Classical Heisenberg spins on the triangular lattice, with J₁, J₃ and J₄

The infinite triangular lattice consists of the integer points (x, y), with metric R² = x² + xy + y². Each site has a classical unit vector S in three dimensions, and H = Σ J Sᵢ·Sⱼ, counting each pair once, with couplings labelled by symmetry class.

class | R² | example | pairs per site
1 | 1 | (0,0) to (1,0) | 3
3 | 4 | (0,0) to (2,0) | 3
4 | 7 | (0,0) to (2,1) | 6

Bound the ground-state energy per site, E₀, for (J₁, J₃, J₄) = (−10, 5, 1), (6, 1, −1), (−8, 2, 3) and (8, 3, 1).

Decimal bounds are rounded outwards (lower ones down, upper ones up). The field that saturates the spins is rounded up, and gaps come from the printed bounds.

The Luttinger–Tisza method relaxes |S| = 1 on every site to ⟨|S|²⟩ = 1 on average. The energy is then a quadratic form in Fourier modes, so E₀ ≥ min λ(k), where λ is Λ = ½ Σ J e^(ik·r), summed over the separations r. Here k·r = ux + vy.
Λ = J₁(cos u + cos(u−v) + cos v) + J₃(cos 2u + cos(2u−2v) + cos 2v) + J₄(cos(3u−v) + cos(3u−2v) + cos(2u+v) + cos(2u−3v) + cos(u+2v) + cos(u−3v))

Symmetric points of the zone give:
k₁ = (0°, 0°): 3J₁ + 3J₃ + 6J₄
k₂ = (180°, 0°): 3J₃ − J₁ − 2J₄
k₃ = (−120°, 120°): (−3J₁ − 3J₃ − 6J₄)/2

For (−10, 5, 1), in terms of each class's mean C = ⟨Sᵢ·Sⱼ⟩, the energy per site is E = −30C₁ + 15C₃ + 6C₄ ≥ −51. A squared sum of the spins a, b, c, … of a cluster is never negative, and averaging it over the cluster's symmetry images constrains these means. Brackets give the classes of its pairs. Elaborate squares can do better than simple ones, but are listed only where they match the best bound from λ.
On the straight row a (0,0), b (1,0), c (2,0) [ab, bc in class 1; ac in 3], L₁ = ⟨|a − b + c|²⟩ = 3 − 4C₁ + 2C₃ ≥ 0.
On the equilateral triangle a (3,0), b (0,1), c (1,3) [all pairs in class 4], ⟨|a + b + c|²⟩ = 3 + 6C₄, so L₂ = 1 + 2C₄ ≥ 0. So E + 51/2 = (15/2)L₁ + 3L₂ ≥ 0.
In floating point, λ = −9, 23, 9/2 at the symmetric points. A numerical search suggests the line k = (2q, q). Along it, with t = cos q, λ = 32t⁵ + 56t⁴ − 40t³ − 56t² − 8t + 7, which is least at t = 0.7868. The least found is −22.3348, at k = (76.2°, 38.1°). A grid of N steps along each reciprocal period misses at most B(2π/N)²/8, where B sums bounds on Λ's second derivatives in those phases. With B = 176, the grids N = 8, 64, 8192 (refined only where needed, in interval arithmetic) have the least λ = −21.1421, −22.2969, −22.33477, and so prove E₀ ≥ −34.8, −22.51, −22.3348.
Coplanar spins at azimuth k·r on the site at r, with k = (76.2°, 38.1°), all at polar angle 90° (as whenever none is given), have C = (0.604135, −0.136379, −0.360841) and E ≤ −22.3347. So −22.3348 ≤ E₀ ≤ −22.3347. Relative to the size of the upper bound, the gaps were 128% (bonds), 14% (squares) and 0.00045% (Luttinger–Tisza, all from the grid and rounding). The lower bound used only ⟨|S|²⟩ = 1, so it holds for every mode. The uniform mode has eigenvalue −9, so at magnetization M, E ≥ −22.3348 + 13.3348M², and a field h ≥ 26.67, which adds −hM, saturates the spins.

For (6, 1, −1), E = 18C₁ + 3C₃ − 6C₄ ≥ −27.
On a (2,−1), b (0,0), c (1,0), d (2,0), e (0,1), f (1,2) [ac, ad, bc, be, cd, ce in 1; ab, de, df, ef in a further class 2, with R² = 3; ae, bd, cf in 3; af, bf in 4], ⟨|a + b + c + d + e − f|²⟩ = 6 + 12C₁ + 2C₃ − 4C₄, so L₃ = 3 + 6C₁ + C₃ − 2C₄ ≥ 0. So E + 9 = 3L₃ ≥ 0.
Here λ = 15, −1, −15/2 at the symmetric points. A numerical search suggests the line k = (2q, q). Along it, with t = cos q, λ = −32t⁵ − 8t⁴ + 40t³ + 24t² − 9, which is least at t = 0. The least found is −9, at k = (180°, 90°).
Coplanar spins with k = (180°, 90°) have C = (−1/3, −1/3, 1/3) and E = −9. So E₀ = −9. The gaps were 200% (bonds) and 0 (squares).

For (−8, 2, 3), E = −24C₁ + 6C₃ + 18C₄ ≥ −48.
On a (0,−1), b (0,0), c (1,0), d (2,0), e (0,1) [ab, bc, be, cd, ce in 1; ac, de in 2; ae, bd in 3; ad in 4], L₄ = ⟨|a − b − c + d + e|²⟩ = 5 − 6C₁ + 2C₄ ≥ 0.
On a (2,−1), b (0,0), c (1,0), d (2,1), e (0,2) [ac, bc in 1; ab, cd, ce, de in 2; ad, be in 3; ae, bd in 4], L₅ = ⟨|a + b − c + d + e|²⟩ = 5 − 4C₁ + 4C₃ + 4C₄ ≥ 0. So E + 51/2 = 3L₂ + 3L₄ + (3/2)L₅ ≥ 0.
Here λ = 0, 8, 0 at the symmetric points. A numerical search suggests the line k = (q, 0). Along it, with t = cos q, λ = 24t³ + 20t² − 28t − 16, which is least at t = 0.4049. The least found is −22.4652, at k = (66.1°, 0°). With B = 232, the grids N = 8, 64, 8192 have the least λ = −19.3137, −22.4412, −22.46518, and so prove E₀ ≥ −37.3, −22.73, −22.4652.
Coplanar spins with k = (66.1°, 0°) have C = (0.60343, −0.11448, −0.40533) and E ≤ −22.4651. So −22.4652 ≤ E₀ ≤ −22.4651. The gaps were 114% (bonds), 14% (squares) and 0.00045% (Luttinger–Tisza, all from the grid and rounding).

For (8, 3, 1), E = 24C₁ + 9C₃ + 6C₄ ≥ −39.
On (0,0), (2,0), (0,2) [all pairs in class 3], ⟨|a + b + c|²⟩ = 3 + 6C₃, so L₆ = 1 + 2C₃ ≥ 0.
On (0,0), (1,0), (0,1) [all pairs in class 1], ⟨|a + b + c|²⟩ = 3 + 6C₁, so L₇ = 1 + 2C₁ ≥ 0. So E + 39/2 = 3L₂ + (9/2)L₆ + 12L₇ ≥ 0.
Here λ = 39, −1, −39/2 at the symmetric points. The least found is −39/2, at k₃.
Coplanar spins with k = (120°, −120°) have C = (−1/2, −1/2, −1/2) and E = −39/2. So E₀ = −39/2. The gaps were 100% (bonds) and 0 (squares).